A one-dimensional cluster A₂BC with contact forces

The real line holds two bosons A of mass 2, one particle B of mass 3 and one particle C of mass 2. H = Σpᵢ²/2mᵢ + Σgᵢⱼδ(xᵢ − xⱼ) over six pairs (ħ = 1), where g(AA) = −1, g(AB) = −3, g(AC) = −2 and g(BC) = −3. Is A₂BC stable, and where is the bottom E of its spectrum?

Decimal bounds, including those on the margin of stability, are rounded outwards (lower ones down, upper ones up). Percentages come from the printed bounds.

A pair of reduced mass μ has the cusp exp(−κ|x|), with κ = −μg: κ(AA) = 1 × 1 = 1, κ(AB) = 3 × 6/5 = 18/5, κ(AC) = 2 × 1 = 2 and κ(BC) = 3 × 6/5 = 18/5. So A₂ is bound at −½ × 1 × 1 = −1/2, AB is bound at −½ × 18/5 × 3 = −27/5, AC is bound at −½ × 2 × 2 = −2 and BC is bound at −½ × 18/5 × 3 = −27/5.

Hall–Post: the internal kinetic energy is the sum of the pairs' relative ones with weights (mᵢ + mⱼ)/9, and each weight divides that pair's energy. That gives E ≥ −(1/2)/(4/9) − 2 × (27/5)/(5/9) − 2 × 2/(4/9) − (27/5)/(5/9) = −7857/200 = −39.2850.

Barta: E is at least the least Hψ/ψ of any positive ψ. The product ψ of the six cusps cancels every δ, and decays in each gap at the rate a = Σκ of the pairs spanning it. With vᵢ = −∂ᵢ ln ψ/mᵢ, the six orderings up to reflection have
ordering | a | v | Hψ/ψ = −Σ½mv² | probability
AABC | 33/5, 56/5, 38/5 | −33/10, −23/10, 6/5, 19/5 | −1089/100 − 529/100 − 54/25 − 361/25 = −1639/50 | 0.1815
AACB | 33/5, 56/5, 54/5 | −33/10, −23/10, 1/5, 18/5 | −1089/100 − 529/100 − 1/25 − 486/25 = −1783/50 | 0.1277
ABAC | 33/5, 51/5, 38/5 | −33/10, −6/5, 13/10, 19/5 | −1089/100 − 54/25 − 169/100 − 361/25 = −1459/50 | 0.1993
ABCA | 33/5, 51/5, 33/5 | −33/10, −6/5, 9/5, 33/10 | −1089/100 − 54/25 − 81/25 − 1089/100 = −1359/50 | 0.2295
ACAB | 33/5, 51/5, 54/5 | −33/10, −9/5, −3/10, 18/5 | −1089/100 − 81/25 − 9/100 − 486/25 = −1683/50 | 0.1402
BAAC | 54/5, 51/5, 38/5 | −18/5, 3/10, 13/10, 19/5 | −486/25 − 9/100 − 169/100 − 361/25 = −1783/50 | 0.1218
The least value, in AACB and BAAC, proves E ≥ −1783/50 = −35.6600. The probabilities go as 1/Πa, and averaging with their unrounded values gives E ≤ −31.6194.

The v need not be a gradient. Squaring ∂ᵢ + mᵢvᵢ proves E ≥ −max Σ½mv² whenever the separation speeds of two neighbours, before and after their exchange, add up to at least −2g: 2 for AA, 6 for AB, 4 for AC and 6 for BC. The optimum rounds to this, with v reversed and negated in mirror images.
ordering | v | Σ½mv²
AABC | −3.22, −2.22, 1.07, 3.84 | 31.75975
AACB | −3.13, −2.13, 0.17, 3.4 | 31.7027
ABAC | −3.58, −1.18, 1.53, 3.8 | 31.6859
ABCA | −3.69, −1.16, 1.84, 3.57 | 31.765
ACAB | −3.35, −1.75, −0.05, 3.42 | 31.8321
BAAC | −3.38, 0.22, 1.22, 3.62 | 31.7778
In ABCA, for instance, AB has 2.53 + 3.47 = 6 with BACA, BC has 3 + 3 = 6 with ACBA and CA has 1.73 + 2.27 = 4 with ABAC. Hence E ≥ −31.8321.

For an upper bound, let the rate in a gap depend freely on the two groups that it separates: a = 6.8 for A–ABC, 10.5 for B–A₂C, 7.6 for C–A₂B, 11 for A₂–BC and 10.3 for AB–AC.
ordering | probability | v | Σ½mv² | contacts Σga
AABC | 0.1835 | −3.4, −2.1, 17/15, 3.8 | 32.34 | −6.8 − 33 − 22.8 = −62.6
AACB | 0.1328 | −3.4, −2.1, 0.25, 3.5 | 34.41 | −6.8 − 22 − 31.5 = −60.3
ABAC | 0.1960 | −3.4, −7/6, 1.35, 3.8 | 29.86 | −20.4 − 30.9 − 15.2 = −66.5
ABCA | 0.2190 | −3.4, −7/6, 1.75, 3.4 | 28.22 | −20.4 − 30.9 − 13.6 = −64.9
ACAB | 0.1418 | −3.4, −1.75, −0.1, 3.5 | 33.01 | −13.6 − 20.6 − 31.5 = −65.7
BAAC | 0.1269 | −3.5, 0.1, 1.35, 3.8 | 34.65 | −31.5 − 10.3 − 15.2 = −57
The unrounded entries give E ≤ −31.6765, and sums of 3, 8 and 24 such functions, with identical particles told apart and then symmetrized, give −31.6973, −31.7050 and −31.7068 (1.0 s).

Against E ≤ −31.7068, relative gaps are 24% for Hall–Post, 12% for Barta and 0.14% for the unrounded v, whose bound is −31.7517 (20 ms). Uncertified, the optimum's multipliers (and the trial state) give probability 0.203 (0.211) to ABCA, 0.190 (0.194) to ABAC and 0.187 (0.186) to AABC, the trial state's three likeliest orderings, while ⟨δ⟩ is 3.38 (3.45) for AA, 4.89 (4.86) for AB, 3.90 (3.91) for AC and 5.06 (5.04) for BC.

The same bound on the fragments gives thresholds of at least −16.5645 for A + ABC, at least −13.5305 for C + A₂B, −37/5 for AB + AC, −59/10 for A₂ + BC and at least −5.7456 for B + A₂C. So A₂BC is stable, by at least 15.1423, or about 48% of |E|.